A particle in a convex pentagon

The vertices are A(0, 0), B(5, 3), C(5, 4), D(4, 5) and E(0, 4). Bound the lowest eigenvalue λ of the continuum −∇² with hard walls.

Bounds are rounded outwards (lower ones down, upper ones up), and mean energies are rounded up. Gaps and errors come from the printed bounds.

Each side has a linear function d that vanishes on it, and a point's distance from it is d/|∇d|.

side | function | length | value at (2, 3) | length/distance
AB | d₁ = 5y − 3x | √34 | 9 | 34/9
BC | d₂ = 5 − x | 1 | 3 | 1/3
CD | d₃ = 9 − x − y | √2 | 4 | 1/2
DE | d₄ = x + 16 − 4y | √17 | 6 | 17/6
EA | d₅ = x | 4 | 2 | 2

The area is S = 15, the perimeter P = 16.3683, and the last column adds up to Q = 9.4444. As 4d₁ + 5d₄ + 7d₅ = 80, the inradius is R ≤ 80/(4√34 + 5√17 + 7) ≤ 1.571. With j = 2.4048255… the first zero of J₀, the classical inequalities for convex regions give:

name | inequality | bound
Hersch | λ ≥ (π/2R)² | 0.9997
Makai | λ ≥ (πP/4S)² | 0.7345
Faber–Krahn | λ ≥ πj²/S | 1.211
Pólya–Szegő | λ ≤ j²Q/2S | 1.821
Pólya | λ ≤ (πP/2S)² | 2.939

Next, |∇ψ|² = (1/10)(∂xψ − 3∂yψ)² + (1/10)(3∂xψ + ∂yψ)². The longest chords in these directions are (10/9)×(1, −3) (between E and (10/9, 2/3)) and (5/3)×(3, 1) (between C and (0, 7/3)). On a chord t×v, the squared derivative along v costs at least π²/t², so λ ≥ π²(81/1000 + 9/250) ≥ 1.154.

Barta's bound is the infimum of −∇²φ/φ for a positive φ. With φ = d₁^0.85 d₂^0.1 d₃^0.5 d₄^0.65 d₅^0.8 that ratio is

4.335/d₁² + 0.09/d₂² + 0.5/d₃² + 3.8675/d₄² + 0.16/d₅² − 0.51/(d₁d₂) + 1.7/(d₁d₃) + 25.415/(d₁d₄) + 4.08/(d₁d₅) − 0.1/(d₂d₃) + 0.13/(d₂d₄) + 0.16/(d₂d₅) − 1.95/(d₃d₄) + 0.8/(d₃d₅) − 1.04/(d₄d₅).

Exact Bernstein coefficients on 13 triangles show it to be at least 0.916. At (1.9, 3.1), where d = (9.8, 3.1, 4, 5.5, 1.9), it is 0.9190. This bound is below Faber–Krahn's.

Crouzeix–Raviart elements prove λ₂ ≥ 2.74, so Temple's bound is mean − variance/(2.74 − mean). The trial states are d₁d₂d₃d₄d₅ times a polynomial. The mean energy and variance below belong to the polynomial that is best for Temple, and Rayleigh's upper bound has its own.

degree | terms | mean | variance | Temple | Rayleigh | gap/Rayleigh | time
0 | 1 | 1.917 | 2.19 | no bound | 1.917 | – | 7 ms
1 | 3 | 1.5872 | 0.124 | 1.479 | 1.579 | 6.3% | 8 ms
2 | 6 | 1.618 | 0.119 | 1.511 | 1.567 | 3.6% | 10 ms
4 | 15 | 1.680 | 0.146 | 1.542 | 1.559 | 1.1% | 20 ms
6 | 28 | 1.6749 | 0.135 | 1.5481 | 1.5563 | 0.53% | 30 ms
8 | 45 | 1.66775 | 0.1267 | 1.5495 | 1.55566 | 0.40% | 50 ms

Lehmann–Goerisch with 576 quintic finite-element functions gives 1.555380 ≤ λ ≤ 1.555382. Measured from the latter, Temple's error at degree 8 is about 21 times Rayleigh's. At C, with 135.0°, ψ grows as r^1.33, but these polynomials as r².